Weighted clusters for the spin-1/2 Heisenberg model on the diamond-decorated Union Jack lattice, J = (1, 1, 1, 1, 1)

Spins 1/2 sit on the infinite Union Jack lattice with every bond replaced by a bonded pair of sites, each joined to both its ends. Its 2D cell has 14 sites (A, B, C1 to C4, D1 to D8), and C1(0,1) is C1 shifted by (0,1) cells. Each cell's 30 bonds form five symmetry classes:
class 1, J₁ = 1: A–C1, A–C1(0,1), A–C2, A–C2(1,0), A–C3, A–C3(1,0), A–C4, A–C4(0,1) (making a connected net)
class 2, J₂ = 1: C1–C4, C2–C3 (making dimers)
class 3, J₃ = 1: A–D1, A–D2, A–D3, A–D4, A–D5, A–D6(1,1), A–D7(1,1), A–D8 (making eight-arm stars)
class 4, J₄ = 1: B–D1(0,−1), B–D2(0,−1), B–D3(−1,0), B–D4(−1,0), B–D5, B–D6, B–D7, B–D8 (making eight-arm stars)
class 5, J₅ = 1: D1–D2, D3–D4, D5–D8, D6–D7 (making dimers)
H = Σ J Sᵢ·Sⱼ counts each bond once, with ħ = 1. Bound the ground-state energy per site, e.

Bounds are rounded outwards (lower ones down, upper ones up), and a tiny safety margin can shift even round values. Gaps and percentages come from the printed numbers.

Let c₁, c₂, c₃, c₄, c₅ be the means of ⟨S·S⟩ over each class. Then e = (4/7)c₁ + (1/7)c₂ + (4/7)c₃ + (4/7)c₄ + (2/7)c₅. Adding angular momenta shows 8c₃ ≥ −5/2 on an eight-arm star, 8c₁ + 8c₃ ≥ −9/2 on a 16-arm star, 2c₄ + c₅ ≥ −3/4 on a triangle (D1, D2, B(0,1)) and 2c₁ + c₂ ≥ −3/4 on a triangle (A, C1, C4). Multiplying by 1/28, 1/28, 2/7 and 1/7 and summing gives e ≥ −0.5715.

Any state bounds e from above. These repeat a unit along the given cell vectors, perhaps with commuting or disjoint gates on top, so that interval arithmetic can evaluate them on the infinite lattice.
optimized unit | repeated by | e ≤
14 unentangled spins | (1,0) (0,1) | −0.3214
14 spins with 30 commuting gates exp(−iθSᶻSᶻ), one a bond, in local axes | (1,0) (0,1) | −0.3864
one 11-site, one 9-site and four 2-site clusters | (1,0) (0,2) | −0.3792
one 11-site, one 9-site and four 2-site clusters joined by three 4-site gates | (1,0) (0,2) | −0.3845

For Anderson's cluster bound, spread one cell's total couplings, 8 for c₁, 2 for c₂, 8 for c₃, 8 for c₄ and 4 for c₅, over the matching terms in a cluster, to make an operator W. Averaged over its symmetry copies, ⟨W⟩ = 14e in the ground state, so e ≥ λ/14 for its lowest eigenvalue λ. The weights can be tuned, and other terms added with weights that cancel over equivalent places, since neither changes that average. These are five of 32 clusters tried with tuned weights, each the best trade-off of bound and simplicity in its size range, except IV, picked as a weaker contrast:
I, a triangle with five of its 15 neighbours: A, D1, D2, B(0,1), C1(0,1), C4(0,1), C2, D5
II, a hexagon with four of its 31 neighbours: A, C1, A(0,−1), D1(0,−1), B, D5, D2(0,−1), C4, D8, D4(−1,0)
III, a class-5 bond with its two neighbours and nine further sites: D1, D2, A, B(0,1), D3, D4, B(1,0), D3(−1,1), D4(−1,1), C2, C3, C1(0,1), C4(0,1)
IV, a hexagon with seven of its 31 neighbours: A, C1, A(0,−1), D1(0,−1), B, D8, C4, D5, D2(0,−1), D3, D7(1,0), D4, D6(1,0)
V, a class-2 bond with its two neighbours and twelve further sites: C1, C4, A(0,−1), A, D1(0,−1), D2(0,−1), D6(1,0), D7(1,0), D3, D4, D5, D8, B, B(1,0), C1(0,−1), C4(0,−1)

The table has certified lower bounds on e, with the number of free weights in brackets. The gap is from a row's best bound to the best trial state's energy, relative to that energy's magnitude, 0.3864.
cluster | sites | bonds by class | equal weights | tuned weights | added pair terms | added four-site terms | gap | seconds
I | 8 | 3+1+3+2+1 | −0.5925 | −0.5555 (5) | −0.5511 (12) | −0.5508 (58) | 43% | 0.3
II | 10 | 4+1+4+5+2 | −0.5501 | −0.5133 (11) | −0.5093 (27) | not run | 32% | 0.2
III | 13 | 4+2+4+6+3 | −0.5208 | −0.4643 (5) | −0.4643 (7) | not run | 20% | 0.7
IV | 13 | 4+1+8+4+4 | −0.5728 | −0.5021 (2) | −0.4994 (7) | not run | 29% | 0.8
V | 16 | 6+2+8+8+4 | −0.4875 | −0.4643 (6) | −0.4643 (13) | not run | 20% | 12
On III, tuned weights close 42% of the gap from −0.5208 and added pair terms none.

Number the sites of III from 1 to 13. Each row's terms share its weight evenly.
for | terms | equal weight | mean in a ground state of that W | tuned weight
c₁ | 3–10, 3–11, 3–12, 3–13 | 8 | 0.000 | 8
c₂ | 10–11, 12–13 | 2 | −0.750 | 2
c₃ | 1–3, 2–3 | 4 | −0.358 | 3.918
c₃ | 3–5, 3–6 | 4 | −0.358 | 4.082
c₄ | 1–4, 2–4 | 8/3 | −0.487 | 4.105
c₄ | 4–8, 4–9 | 8/3 | 0.000 | 2.8
c₄ | 5–7, 6–7 | 8/3 | −0.487 | 1.095
c₅ | 1–2 | 4/3 | 0.250 | 2.012
c₅ | 5–6 | 4/3 | 0.250 | 1.441
c₅ | 8–9 | 4/3 | −0.750 | 0.547
Equal weights let c₅ be −0.750 on 8–9 but 0.250 on the equivalent 5–6. Tuning gives these two terms the weights 0.55 and 1.4, and both means become −0.250 in a mixture of the tuned W's lowest states. For total Sᶻ = 1/2, 3/2, 5/2, 7/2, 9/2, W's lowest levels are −6.5005, −6.4844, −6.4626, −6.4482, −5.7601, and no other sector goes below the least of them. With these rounded weights, interval Cholesky factorization proves W ≥ −6.5006, so e ≥ −0.4644. The table's −0.4643 comes from a separate certificate, with the weights tuned to seven decimals.

The best lower bound is the table's entry for III with tuned weights, whose certificate isn't printed. So −0.4643 ≤ e ≤ −0.3864, which is 0.0650 to 0.1429 below the unentangled state's −0.3214.
uncertified mean | optimum of cluster III | best trial state | difference × coefficient in e
c₁ | 0.0000 | −0.2797 | −0.1598
c₂ | −0.7500 | 0.2500 | 0.1429
c₃ | −0.2500 | −0.2747 | −0.0141
c₄ | −0.2500 | −0.3093 | −0.0339
c₅ | −0.2500 | 0.2500 | 0.1429
The last column adds up to 0.0780, which differs from cluster III's gap of 0.0779 owing to rounding.

Retuning cluster III, without added terms, at other values of J₂ gives these bounds, beside some of its uncertified means:
J₂ | e ≥ | c₂
0.25 | −0.4843 | 0.25
0.5 | −0.4753 | 0.25
0.75 | −0.4664 | 0.25
1.25 | −0.4911 | −0.75
1.5 | −0.5179 | −0.75
2 | −0.5715 | −0.75